Moments of a positive wave function for a sextic potential on the half-line

(a) A particle on the half-line x > 0, with ψ(0) = 0, has H = −d²/dx² + V with V = x⁶ − 2x⁴ − 10x² (ħ²/2m = 1). E₀ is its lowest energy. Enclose E₀ by the method of Handy and Bessis, with no trial state.
(b) As in (a), with V = 4x⁶ − 4x⁴ − 10x².

Bounds are rounded outwards (lower ones down, upper ones up). Gaps and percentages come from the rounded numbers as printed.

(a) Writing ψ = xf(x) makes f a radial function in 3 dimensions, with ∇²f = f″ + 2f′/x and weight x².

The lowest eigenfunction f is positive, so μₙ = (x²ⁿ e^(x²/2 − x⁴/4), f) are moments of a positive measure; set μ₀ = 1. Moving H onto the test function gives Eμₙ = (H(x²ⁿ e^(x²/2 − x⁴/4)), f), which fixes each next moment.

Eμ₀ = −3μ₀ − 6μ₁ gives μ₁ = (−E − 3)/6. Now μ₁ ≥ 0, that is E ≤ −3.

Eμ₁ = −6μ₀ − 7μ₁ − 2μ₂ gives μ₂ = (E² + 10E − 15)/12. By Cauchy–Schwarz, μ₀μ₂ − μ₁² ≥ 0, that is E² + 12E − 27 ≥ 0. Its real zeros are near −13.9373 and 1.94. It is negative on [−13.93, −3], so E₀ < −13.93.

Eμ₂ = −20μ₁ − 11μ₂ + 2μ₃ gives μ₃ = (E³ + 21E² + 55E − 285)/24. By Cauchy–Schwarz, μ₁μ₃ − μ₂² ≥ 0, that is −E⁴ − 22E³ − 94E² + 210E + 315 ≥ 0. Its real zeros are near −14.7719, −8.44, −1.09 and 2.31. It is negative for E ≤ −14.78, so E₀ > −14.78.

Eμ₃ = −42μ₂ − 15μ₃ + 6μ₄ gives μ₄ = (E⁴ + 36E³ + 454E² + 1380E − 5535)/144. By Cauchy–Schwarz, μ₂μ₄ − μ₃² ≥ 0, that is −E⁶ − 40E⁵ − 427E⁴ + 80E³ + 14145E² + 9000E − 80325 ≥ 0. Its real zeros are near −20.7, −14.58125, −8.22, −3.18, 2.27 and 4.47. It is negative on [−14.581, −13.93], so E₀ < −14.581.

So −14.780 ≤ E₀ ≤ −14.581, a gap of 2.7% of the zero-point energy (7.29). Numerically (uncertified) E₀ ≈ −14.6525. On the same scale the lower bound misses it by 1.7%, and the upper bounds −3.000, −13.930 and −14.581 by 160%, 9.9% and 0.98%.

(b) The lowest eigenfunction f is positive, so μₙ = (x²ⁿ e^(x²/2 − x⁴/2), f) are moments of a positive measure; set μ₀ = 1. Moving H onto the test function gives Eμₙ = (H(x²ⁿ e^(x²/2 − x⁴/2)), f), which fixes each next moment.

Eμ₀ = −3μ₀ − μ₁ gives μ₁ = −E − 3. Now μ₁ ≥ 0, that is E ≤ −3.

Eμ₁ = −6μ₀ − 7μ₁ + 7μ₂ gives μ₂ = (−E² − 10E − 15)/7. By Cauchy–Schwarz, μ₀μ₂ − μ₁² ≥ 0, that is −4E² − 26E − 39 ≥ 0. Its real zeros are near −4.1514 and −2.35. It is negative for E ≤ −4.16, so E₀ > −4.16.

Eμ₂ = −20μ₁ − 11μ₂ + 15μ₃ gives μ₃ = (−E³ − 21E² − 265E − 585)/105. By Cauchy–Schwarz, μ₁μ₃ − μ₂² ≥ 0, that is −4E⁴ − 66E³ + 173E² + 2580E + 4455 ≥ 0. Its real zeros are near −17.0, −3.8830, −2.45 and 6.87. It is negative on [−3.88, −3], so E₀ < −3.88.

So −4.160 ≤ E₀ ≤ −3.880, a gap of 4.0% of the zero-point energy (6.97). Numerically (uncertified) E₀ ≈ −4.0015. On the same scale the lower bound misses it by 2.3%, and the upper bounds −3.000 and −3.880 by 14% and 1.7%.